Diffusion coefficient of an exclusion process whose hops depend on four neighbours

Each site of an infinite chain is empty (0) or holds a particle (1). Strings of adjacent sites change at these rates:
001000 ⇌ 000100: 5 both ways
001001 ⇌ 000101: 1 both ways
001011 ⇌ 000111: 1 both ways
011001 ⇌ 010101: 1 both ways
011010 ⇌ 010110: 1 both ways
011011 ⇌ 010111: 1 both ways
101000 ⇌ 100100: 1 both ways
101001 ⇌ 100101: 2 both ways
101010 ⇌ 100110: 1 both ways
101011 ⇌ 100111: 1 both ways
111000 ⇌ 110100: 1 both ways
111001 ⇌ 110101: 1 both ways
111010 ⇌ 110110: 1 both ways
111011 ⇌ 110111: 3 both ways
In equilibrium the sites are independent, and 0, 1 have probabilities 3/4, 1/4. Particles are conserved, so there is no gap: if nothing else is conserved, hydrodynamics predicts that a wave of small wave number k relaxes at the rate Dk². Bound the Green–Kubo coefficient D.

Bounds are rounded outwards (lower ones down, upper ones up). Percentages come from the printed bounds, and the one after “at least” is rounded down.

The density is 1/4, and the particle number's variance per site is χ = 3/16. By the Varadhan–Spohn formula, Dχ is the infimum of ΣPc(d + δG)². The sum is over the forward moves, of probability P, rate c and particle displacement d, and δG is the change in any weighted count G of local patterns. G = 0 gives Dχ ≤ (243/4096)(5) + (81/4096) + (27/4096) + (27/4096) + (27/4096) + (9/4096) + (81/4096) + (27/4096)(2) + (27/4096) + (9/4096) + (27/4096) + (9/4096) + (9/4096) + (3/4096)(3) = 1611/4096, so D ≤ 537/256.

Upper bounds. Let N count a pattern, with * for any site. Scaling one count optimally removes b²/A, where b = ΣPc·d·δG and A = ΣPc·δG². For G = N(1**11) − N(11**1), the flux Pc, in units of 1/1048576, splits by (d, δG) as (1, −2): 729, (1, −1): 20520, (1, 0): 335709, (1, 1): 53514, (1, 2): 1944. The distinct gains from a pattern of up to 5 sites that contains no 0, alone or less its mirror image:
G | b | A | D ≤
N(1*11) | 27/4096 | 459/16384 | 2.090
N(1**11) | 0.01689 | 0.04978 | 2.068
N(1*111) | 81/65536 | 333/32768 | 2.097
N(1*11) − N(11*1) | 27/2048 | 0.06015 | 2.083
N(1**11) − N(11**1) | 0.03378 | 0.08080 | 2.023
N(1*111) − N(111*1) | 81/32768 | 0.01911 | 2.096
Together, N(1**11) − N(11**1), N(1*11) − N(11*1) and N(1*111) − N(111*1) have A = [[0.080801,−513/32768,0.012308], [−513/32768,0.060150,0.014214], [0.012308,0.014214,0.019106]] and b = (0.033783, 27/2048, 81/32768). The weights −A⁻¹b = (−0.626, −0.542, 0.678) remove b·A⁻¹b, and give D ≤ 1.956.

Lower bounds. Take other reversible rates a, of either sign, on the same moves, such that forward minus backward rates in a window equal h(window less its last site) − h(window less its first). Then ΣPa·δG = 0 for every G, and Cauchy–Schwarz gives Dχ ≥ (ΣPad)²/Σ(Pa²/c).
With each rule padded to 6 sites, take a = 12 for 001000→000100, 8 for 001001→000101, 7 for 001011→000111, −4 for 011001→010101, −1 for 011010→010110, 6 for 011011→010111, 8 for 101000→100100, 4 for 101001→100101, −4 for 101010→100110, 3 for 101011→100111, 7 for 111000→110100, 3 for 111001→110101, 6 for 111010→110110, 13 for 111011→110111. Then h = 12[**1**] − 4[**1*1] − 12[**11*] + 11[**111] + 4[*1**1] + 8[*1*1*] − 11[*1*11] − 12[*11**] + 11[*111*] + 4[1**1*] − 4[1*1**] − 11[11*1*] + 11[111**], where brackets test a pattern. So Dχ ≥ (291/256)²/(27623/5120), and D ≥ 1.277.

Optimizing over all patterns, or all such rates, within a window:
sites | independent choices of a | D ≥ | D ≤ | seconds
2 | – | – | 2.098 | <0.01
3 | – | – | 2.098 | <0.01
4 | – | – | 2.083 | <0.01
5 | – | – | 1.956 | 0.01
6 | 3 | 1.277 | 1.809 | 0.03
7 | – | – | 1.761 | 0.2
8 | 6 | 1.395 | 1.731 | 0.7
10 | 21 | 1.460 | – | 1

So 1.460 ≤ D ≤ 1.731, a width of 16% of the upper bound. The uncorrelated estimate G = 0 is too high by at least 21%. With the same rates at other densities (a on 8 sites, G on 7):
density | bound from G = 0 | D ≥ | D ≤
1/28 | 4.396 | 4.345 | 4.372
1/10 | 3.487 | 3.193 | 3.353
1/2 | 1.313 | 0.9336 | 1.098
3/4 | 1.661 | 1.498 | 1.577